A separable force with a repulsive part

(a) An s wave u(r), with u(0) = 0, has the energy ∫u′² − g(∫Au)² + h(∫Bu)², where A = e^(−r) − e^(−2r), B = e^(−2r), g = 20 and h = 6. Enclose its lowest energy E₀.
(b) As in (a), with g = 36.

Bounds are rounded outwards (lower ones down, upper ones up), and the test's values are rounded towards 1. Gaps and percentages come from the rounded numbers as printed.

(a) Dropping both positive terms, E₀ ≥ −g∫A² = −20(1/2 − 1/3 − 1/3 + 1/4) = −5/3. To keep the kinetic energy, let [·, ·] be the form of the inverse of κ² − d²/dr², so that [e^(−ar), e^(−br)] = 1/((a + b)(a + κ)(b + κ)). By Cauchy–Schwarz, E₀ ≥ −κ² exactly when g([A, A] − [A, B]²/(1/h + [B, B])) ≤ 1.

Without the repulsion, κ = 7/8 passes, as g[A, A] = 20(32/225 − 64/1035 − 64/1035 + 16/529) = 7744/7935 ≤ 1. So E₀ ≥ −49/64.

At κ = 4/5, [A, A] = 25/162 − 25/378 − 25/378 + 25/784 = 3425/63504, [A, B] = 25/378 − 25/784 = 725/21168 and [B, B] = 25/784. The test gives 20(3425/63504 − (725/21168)²/(467/2352)) ≤ 0.961, so E₀ ≥ −16/25.

At κ = 3/4, [A, A] = 8/49 − 16/231 − 16/231 + 4/121 = 1028/17787, [A, B] = 16/231 − 4/121 = 92/2541 and [B, B] = 4/121. The test gives 20(1028/17787 − (92/2541)²/(145/726)) ≥ 1.024, so E₀ < −9/16.

So −0.640 ≤ E₀ ≤ −0.562, a gap of 13% of the binding energy. Numerically (uncertified) E₀ ≈ −0.5908. On the same scale the lower bounds −1.667, −0.766 and −0.640 miss it by 182%, 30% and 8.3%, and the upper by 4.9%.

(b) Dropping both positive terms, E₀ ≥ −g∫A² = −36(1/2 − 1/3 − 1/3 + 1/4) = −3.

Without the repulsion, κ = 3/2 passes, as g[A, A] = 36(2/25 − 4/105 − 4/105 + 1/49) = 1068/1225 ≤ 1. So E₀ ≥ −9/4.

At κ = 4/3, [A, A] = 9/98 − 3/70 − 3/70 + 9/400 = 561/19600, [A, B] = 3/70 − 9/400 = 57/2800 and [B, B] = 9/400. The test gives 36(561/19600 − (57/2800)²/(227/1200)) ≤ 0.952, so E₀ ≥ −16/9.

At κ = 5/4, [A, A] = 8/81 − 16/351 − 16/351 + 4/169 = 428/13689, [A, B] = 16/351 − 4/169 = 100/4563 and [B, B] = 4/169. The test gives 36(428/13689 − (100/4563)²/(193/1014)) ≥ 1.034, so E₀ < −25/16.

So −1.778 ≤ E₀ ≤ −1.562, a gap of 13% of the binding energy. Numerically (uncertified) E₀ ≈ −1.6476. On the same scale the lower bounds −3.000, −2.250 and −1.778 miss it by 82%, 37% and 7.9%, and the upper by 5.2%.